Width of the first band of the optical superlattice −2 cos 4x − 5 cos 6x

An atom on the infinite line has H = −d²/dx² + V with V = −2 cos 4x − 5 cos 6x, of period π, in recoil units. Bound the width of band 1, counting the lowest as 1.

Bounds are rounded outwards (lower ones down, upper ones up). Percentages, and bounds on the width for this V, come from the printed numbers.

V is even, so by Floquet theory gap n lies between the levels aₙ and bₙ that grow out of cos nx and sin nx. Band 1 runs from a₀ to min(a₁, b₁), and bounding all three as below shows that these are a₀ and a₁. Adding the amplitudes gives V ≥ v = −7.

a₀ is the lowest level among 1, cos 2x, cos 4x, …, where
V × 1 = −2 cos 4x − 5 cos 6x
V cos 2x = −cos 2x − 2.5 cos 4x − cos 6x − 2.5 cos 8x
V cos 4x = −1 − 2.5 cos 2x − cos 8x − 2.5 cos 10x
V cos 6x = −2.5 − cos 2x − cos 10x − 2.5 cos 12x
Twice the mean of f(H − E)g, for f and g up to cos 6x, is the matrix

  [−2E, 0, −2, −5]
  [0, 3 − E, −2.5, −1]
  [−2, −2.5, 16 − E, 0]
  [−5, −1, 0, 36 − E]

At E = −0.4951 its pivots in Gaussian elimination (exact in sign) are 0.990, 3.50, 10.7 and −0.00168. As one is negative, min–max gives a₀ < −0.4951. On the omitted waves H − E ≥ q² + v − E, where q ≥ 8 is the wave number. So the Schur complement is at least the matrix minus Σ uuᵀ/(q² + v − E), with u each wave's column of couplings. For the lower bound take E = −0.4991:

omitted | u | denominator
cos 8x | (0, −2.5, −1, 0) | 64 − 7 + 0.4991 = 57.4991
cos 10x | (0, 0, −2.5, −1) | 100 − 7 + 0.4991 = 93.4991
cos 12x | (0, 0, 0, −2.5) | 144 − 7 + 0.4991 = 137.4991

The entries that change are
(2, 2): 3.4991 − 6.25/57.4991 ≈ 3.390403
(2, 3): −2.5 − 2.5/57.4991 ≈ −2.543479
(3, 3): 16.4991 − 1/57.4991 − 6.25/93.4991 ≈ 16.414863
(3, 4): 0 − 2.5/93.4991 ≈ −0.026738
(4, 4): 36.4991 − 1/93.4991 − 6.25/137.4991 ≈ 36.442950

The pivots become 0.998, 3.39, 10.5 and 0.00420. As none is negative, a₀ ≥ −0.4991.

a₁ is the lowest level among cos x, cos 3x, cos 5x, …, where
V cos x = −cos 3x − 3.5 cos 5x − 2.5 cos 7x
V cos 3x = −cos x − 2.5 cos 3x − cos 7x − 2.5 cos 9x
V cos 5x = −3.5 cos x − cos 9x − 2.5 cos 11x
V cos 7x = −2.5 cos x − cos 3x − cos 11x − 2.5 cos 13x
Up to cos 7x the matrix is

  [1 − E, −1, −3.5, −2.5]
  [−1, 6.5 − E, 0, −1]
  [−3.5, 0, 25 − E, 0]
  [−2.5, −1, 0, 49 − E]

At E = 0.2019 its pivots are 0.798, 5.05, 5.64 and −0.00156. As one is negative, a₁ < 0.2019. For the lower bound take E = 0.1962:

omitted | u | denominator
cos 9x | (0, −2.5, −1, 0) | 81 − 7 − 0.1962 = 73.8038
cos 11x | (0, 0, −2.5, −1) | 121 − 7 − 0.1962 = 113.8038
cos 13x | (0, 0, 0, −2.5) | 169 − 7 − 0.1962 = 161.8038

The entries that change are
(2, 2): 6.3038 − 6.25/73.8038 ≈ 6.21912
(2, 3): 0 − 2.5/73.8038 ≈ −0.03387
(3, 3): 24.8038 − 1/73.8038 − 6.25/113.8038 ≈ 24.73533
(3, 4): 0 − 2.5/113.8038 ≈ −0.02197
(4, 4): 48.8038 − 1/113.8038 − 6.25/161.8038 ≈ 48.75639

The pivots become 0.804, 4.98, 5.62 and 0.0338. As none is negative, a₁ ≥ 0.1962.

So 0.6913 ≤ a₁ − a₀ ≤ 0.701. With other numbers of waves in each sector:

waves | a₀ | a₁ | uncertainty/width | time
1 | [−3.1, 0.1] | [−0.3, 1.1] | 661% | 3 ms
2 | [−0.71, 0.01] | [−0.01, 0.83] | 224% | 2 ms
3 | [−0.59, −0.14] | [0.17, 0.35] | 91% | 2 ms
4 | [−0.4991, −0.4951] | [0.1962, 0.2019] | 1.4% | 2 ms
5 | [−0.4989, −0.4970] | [0.1966, 0.1982] | 0.50% | 2 ms
6 | [−0.49875, −0.49827] | [0.19672, 0.19685] | 0.088% | 2 ms
7 | [−0.4987191, −0.4987169] | [0.1967280, 0.1967303] | 0.00065% | 2 ms

The width therefore lies in [0.6954449, 0.6954494], about 70% of the free value 1 − 0. Against a₁ ≈ 0.196728 (from a more precise calculation), the upper bound from four waves, 0.201896, is 0.005168 too high and the lower one, 0.196296, is 0.000432 too low. Using the smallest denominator throughout would leave it 0.001323 too low. Aronszajn's projection of V − v on the same waves leaves it 0.000242 too low.

A band's Wannier function is centred on x = 0 if its two edges have the same parity, and on π/2 otherwise (Kohn, Zak). Certified with up to 24 waves, and rounded outwards:

band | bottom | top | centre
1 | a₀ ≥ −0.50 | a₁ ≤ 0.20 | 0
2 | b₁ ≥ 0.69 | a₂ ≤ 2.44 | π/2
3 | b₂ ≥ 4.34 | a₃ ≤ 6.58 | π/2

Changing one amplitude:

amplitude of cos 6x | width of band 1
5 | [0.695, 0.696]
0 | [0.959, 0.960]
−2.5 | [0.829, 0.830]
−5 | [0.695, 0.696]
−10 | [0.442, 0.443]
−15 | [0.245, 0.246]